Barta's bound for the XY model on a 10-site fragment of the body-centred cubic lattice

For 10 spins 1/2, H = Σ (SᵢˣSⱼˣ + SᵢʸSⱼʸ) over 14 bonds: 1–2, 1–3, 1–4, 1–5, 2–6, 2–7, 3–7, 4–7, 5–7, 5–8, 6–9, 7–9, 7–10, 8–10. Bound the lowest energy E with total Sᶻ = 0, and the step from E to the lowest energy with Sᶻ = 1.

Bounds are rounded outwards (lower ones down, upper ones up) unless marked “about”, and the stars' minima are rounded down. Errors and the step's range come from the printed bounds.

Rotating the sublattice {1,6,7,8} by π about z (Marshall) makes every exchange element −1/2, so E ≥ min Hψ/ψ for any ψ > 0 on the 252 configurations with 5 spins down. If a counts antiparallel bonds, ψ = 1 has Hψ/ψ = −0.5a. As a is at most 12 and averages 14×2×5×5/(10×9) = 70/9, −6 ≤ E ≤ −3.888.

Take ψ = tᵃ with t = 1.11. Exchanging an antiparallel bond's spins adds −½t^(the change in a) to the diagonal energy. The worst configuration at each a:
a | configurations | down spins of the worst | Hψ/ψ
12 | 8 | {1,3,6,7,8} | −½(3t⁻² + 4t⁻³ + 3t⁻⁴ + 2t⁻⁵) ≥ −4.262
11 | 8 | {2,3,4,8,9} | −½(t + 1 + 6t⁻² + 3t⁻³) ≥ −4.587
10 | 14 | {3,4,6,7,8} | −½(2t² + 4t⁻¹ + 4t⁻²) ≥ −4.658
9 | 40 | {1,2,3,8,9} | −½(2t² + 2t + 2 + 2t⁻¹ + t⁻²) ≥ −4.649
8 | 62 | {1,3,4,6,8} | −½(2t⁴ + 2t + 2 + 2t⁻¹) ≥ −4.529
7 | 76 | {1,2,3,6,8} | −½(t⁵ + t⁴ + 2t² + t + 1 + t⁻¹) ≥ −4.340
6 | 28 | {1,2,5,6,8} | −½(2t⁵ + 4t²) ≥ −4.150
5 | 16 | {1,2,3,4,6} | −½(t⁵ + t³ + 3t²) ≥ −3.375
So E ≥ −4.658. Raising t worsens the row a = 9, and lowering it a = 10. Numerically, those values of a hold 25% and 11% of the true state's weight.

For comparison, a star of d bonds with Sᶻ = m has its lowest level at −Δ/4 − ½√((d+1)²/4 + (Δ² − 1)m²) if |m| ≤ (d − 1)/2, where Δ = 0 is the zz coupling. Its polarized states, at Δd/4, lie higher. H is the sum of the stars of 2, 4 and 6 bonds around {1,6,7,8}, with the minima −½√(1.5² − 1×0.5²), −½√(2.5² − 1×0.5²) and −½√(3.5² − 1×0.5²), so E ≥ −2×0.708 − 1.225 − 1.733 = −4.374.

The eigenvector certifies −4.15148 ≤ E ≤ −4.15147. Barta's and Rayleigh's bounds, each optimized, with parameters counted after symmetry and errors relative to that upper end:
  tᵃ (1 parameter): −4.653 (12%) and −4.070 (2.0%)
  a factor per bond (7 parameters): −4.303 (3.7%) and −4.136 (0.37%)
  + pairs at distance 2 (16 parameters): −4.179 (0.66%) and −4.15118 (0.0070%)
  + all pairs (16 parameters): −4.179 (0.66%) and −4.15118 (0.0070%)
Rayleigh's best t is about 1.145, and at its unrounded value Barta's bound is about −4.74.

With 4 spins down, such functions give [−4.056, −3.9929]. So by them alone the step lies between −4.056 + 4.15118 = 0.09518 and −3.9929 + 4.179 = 0.1861. That sector's eigenvector certifies [−3.99441, −3.99440], and the two eigenvectors narrow the difference to [0.15706, 0.15708].